Handy–Bessis bounds for the well 0.5x⁶ + 2x⁴ + 0.25x²

A particle on the whole line has H = p² + V, with V = 0.5x⁶ + 2x⁴ + 0.25x² and ħ = 2m = 1. Bound the lowest level, E₀.

Bounds, including derived ones, are rounded outwards (lower ones down, upper ones up). Widths come from the printed numbers.

The lowest state has no node, so μₜ = ∫xᵗψ dx are the moments of a positive measure. For a test function h, (H − E)h = R with
  R = −h″ + (0.5x⁶ + 2x⁴ + 0.25x² − E)h.
At E = E₀, ∫Rψ dx = 0. Taking h = xᵗ for even t gives
  0.5μₜ₊₆ + 2μₜ₊₄ + 0.25μₜ₊₂ − Eμₜ − t(t − 1)μₜ₋₂ = 0
With μ₀ = 1, in terms of E, μ₂ and μ₄,
  μ₆ = 2E − 0.5μ₂ − 4μ₄
  μ₈ = 4 − 8E + 2μ₂ + 2Eμ₂ + 15.5μ₄
  μ₁₀ = −16 + 31E + 16.25μ₂ − 8Eμ₂ − 60μ₄ + 2Eμ₄
  μ₁₂ = 62 − 120E + 4E² − 66μ₂ + 30Eμ₂ + 292.25μ₄ − 16Eμ₄
  μ₁₄ = −240 + 696.5E − 32E² + 199.875μ₂ − 112Eμ₂ + 4E²μ₂ − 1587μ₄ + 94Eμ₄

Their Hankel matrix must be positive. For instance,
  μ₂μ₆ − μ₄² = 2Eμ₂ − 0.5μ₂² − 4μ₂μ₄ − μ₄² ≥ 0
  μ₄μ₈ − μ₆² = −4E² + 2Eμ₂ + 4μ₄ + 8Eμ₄ − 0.25μ₂² − 2μ₂μ₄ + 2Eμ₂μ₄ − 0.5μ₄² ≥ 0
Where that fails, some h has R > 0, which the integral above forbids at E₀. At E = 1.3,
  h = x⁴ − 5x² + 7.4
  h″ = 12x² − 10
  R = 0.5x¹⁰ − 0.5x⁸ − 6.05x⁶ + 12.25x⁴ − 3.65x² + 0.38
R is positive, with minimum 0.083 at x ≈ ±0.413. As h > 0 too, the local energy E + R/h exceeds E, and E₀ > 1.3 (Barta).
At E = 1.7,
  h = x⁶ − 10x⁴ + 35x² − 41.6
  h″ = 30x⁴ − 120x² + 70
  R = 0.5x¹² − 3x¹⁰ − 2.25x⁸ + 45x⁶ − 87.45x⁴ + 50.1x² + 0.72
R is positive, with minimum 0.72 at x = 0. Here h changes sign at x ≈ ±1.68. Kept only where h < 0, so that hR < 0, the test function is a trial state of energy below E, so E₀ < 1.7.
The table has the best bounds found as more moments are used, each with an exactly checked h. Diagonalization guides the search for E. The interval's width is relative to the first excitation energy, E₁ − E₀ ≈ 3.91.

moments up to | largest parity block | E₀ | width | seconds
x⁶ | 2 | ≥ −0.1 | — | 0.02
x⁸ | 3 | ≥ −0.1 | — | 0.03
x¹⁰ | 3 | ≥ 1.33 | — | 0.03
x¹² | 4 | [1.33, 1.66] | 0.084 | 0.04
x¹⁴ | 4 | [1.35, 1.60] | 0.064 | 0.04
x¹⁶ | 5 | [1.495, 1.60] | 0.027 | 0.04
x²⁰ | 6 | [1.5051, 1.5131] | 0.0020 | 0.05
x²⁴ | 7 | [1.5091, 1.51007] | 2.5×10⁻⁴ | 0.05
x²⁸ | 8 | [1.509927, 1.51007] | 3.7×10⁻⁵ | 0.07
x³² | 9 | [1.5099581, 1.5099659] | 2.0×10⁻⁶ | 0.08
x⁴⁰ | 11 | [1.50996195, 1.50996212] | 4.3×10⁻⁸ | 0.1

Any positive factor may multiply both the measure and the test function, which changes the recursion. With moments up to x¹², and factors scaled to the diagonalized state's size:

factor | E₀ | width
exp(−0.4x²) | [1.44, 1.80] | 0.092
exp(−x²) | [1.43, 1.553] | 0.031
exp(−3x²) | [−6.2, 2.2] | 2.1
exp(−0.3x⁴) | ≤ 2.9 | —
exp(−0.7x⁴) | ≤ 1.90 | —
exp(−2x⁴) | ≤ 2.4 | —

With the factor exp(−x²),
  R = −h″ + 4xh′ + (0.5x⁶ + 2x⁴ − 3.75x² + 2 − E)h
  0.5μₜ₊₆ + 2μₜ₊₄ − 3.75μₜ₊₂ + [2(2t + 1) − E]μₜ − t(t − 1)μₜ₋₂ = 0
At E = 1.4,
  h = x⁶ − 10x⁴ + 20x² + 68
  h′ = 6x⁵ − 40x³ + 40x
  h″ = 30x⁴ − 120x² + 40
  R = 0.5x¹² − 3x¹⁰ − 13.75x⁸ + 136.1x⁶ − 135x⁴ + 37x² + 0.8
R is positive, with minimum 0.80 at x = 0. Also h > 0, so E₀ > 1.4.
At E = 1.58,
  h = x⁴ − 1.2x² − 5.3
  h′ = 4x³ − 2.4x
  h″ = 12x² − 2.4
  R = 0.5x¹⁰ + 1.4x⁸ − 8.8x⁶ + 10.32x⁴ − 2.229x² + 0.174
R is positive, with minimum 0.040 at x ≈ ±0.358. Here h changes sign at x ≈ ±1.73, so E₀ < 1.58.

moments up to | E₀ with this factor | width | seconds
x⁶ | ≥ 0.5 | — | 0.02
x⁸ | [1.19, 2.5] | 0.34 | 0.03
x¹⁰ | [1.19, 1.559] | 0.094 | 0.03
x¹² | [1.43, 1.553] | 0.031 | 0.04
x¹⁴ | [1.5058, 1.553] | 0.012 | 0.04
x¹⁶ | [1.5058, 1.5143] | 0.0022 | 0.04
x²⁰ | [1.50979, 1.5108] | 2.6×10⁻⁴ | 0.04
x²⁴ | [1.50986, 1.509971] | 2.8×10⁻⁵ | 0.04
x²⁸ | [1.5099603, 1.509970] | 2.5×10⁻⁶ | 0.05
x³² | [1.50996150, 1.50996223] | 1.9×10⁻⁷ | 0.08

Together, these bounds put E₀ in [1.50996195, 1.50996212].

Perturbation theory about the oscillator 4x², whose lowest state is exp(−x²), multiplies that state by 1 + h₁ + h₂ + …, with
  h₁ = (171x² − 126x⁴ − 16x⁶)/768
  h₂ = (284715x² + 238545x⁴ − 51300x⁶ + 88740x⁸ + 22464x¹⁰ + 1280x¹²)/5898240
Its partial sums, of the terms as rounded, compare with the best bounds on E₀ as follows.

order | energy term | sum | (sum − nearer bound)/(E₁ − E₀)
0 and 1 | 199/128 ≈ 1.5547 | 1.5547 | 0.011
2 | −6327/65536 ≈ −0.0965 | 1.4582 | −0.013
3 | ≈ 0.2083 | 1.6665 | 0.040
4 | ≈ −0.8561 | 0.8104 | −0.18
5 | ≈ 5.0896 | 5.9000 | 1.1
6 | ≈ −41.3872 | −35.4872 | −9.5

Let E* be the lowest level for odd states. With test functions x exp(−x²) h,
  R = −h″ + (4x − 2x⁻¹)h′ + (0.5x⁶ + 2x⁴ − 3.75x² + 6 − E)h
  0.5μₜ₊₆ + 2μₜ₊₄ − 3.75μₜ₊₂ + [2(2t + 3) − E]μₜ − t(t + 1)μₜ₋₂ = 0
  μ₆ = −12 + 2E + 7.5μ₂ − 4μ₄
  μ₈ = 60 − 8E − 58μ₂ + 2Eμ₂ + 23.5μ₄
  μ₁₀ = −330 + 47E + 328.25μ₂ − 8Eμ₂ − 168μ₄ + 2Eμ₄
At E = 5.2,
  h = x⁶ − 7x⁴ + 4x² + 40
  h′ = 6x⁵ − 28x³ + 8x
  h″ = 30x⁴ − 84x² + 8
  R = 0.5x¹² − 1.5x¹⁰ − 15.75x⁸ + 79.05x⁶ − 94.6x⁴ + 25.2x² + 8
R is positive, with minimum 0.70 at x ≈ ±0.963. Also h > 0, so E* > 5.2.
At E = 5.56,
  h = x⁸ − 30x⁶ + 300x⁴ − 150x² − 1500
  h′ = 8x⁷ − 180x⁵ + 1200x³ − 300x
  h″ = 56x⁶ − 900x⁴ + 3600x² − 300
  R = 0.5x¹⁴ − 13x¹² + 86.25x¹⁰ + 669.94x⁸ − 2980.2x⁶ + 3754.5x⁴ − 1641x² + 240
R is positive, with minimum 8.2 at x ≈ ±0.587. Here h changes sign at x ≈ ±1.73, so E* < 5.56.
Moments up to x³² put E* in [5.4170630, 5.4170653], and E* − E₀ in [3.90710088, 3.90710335].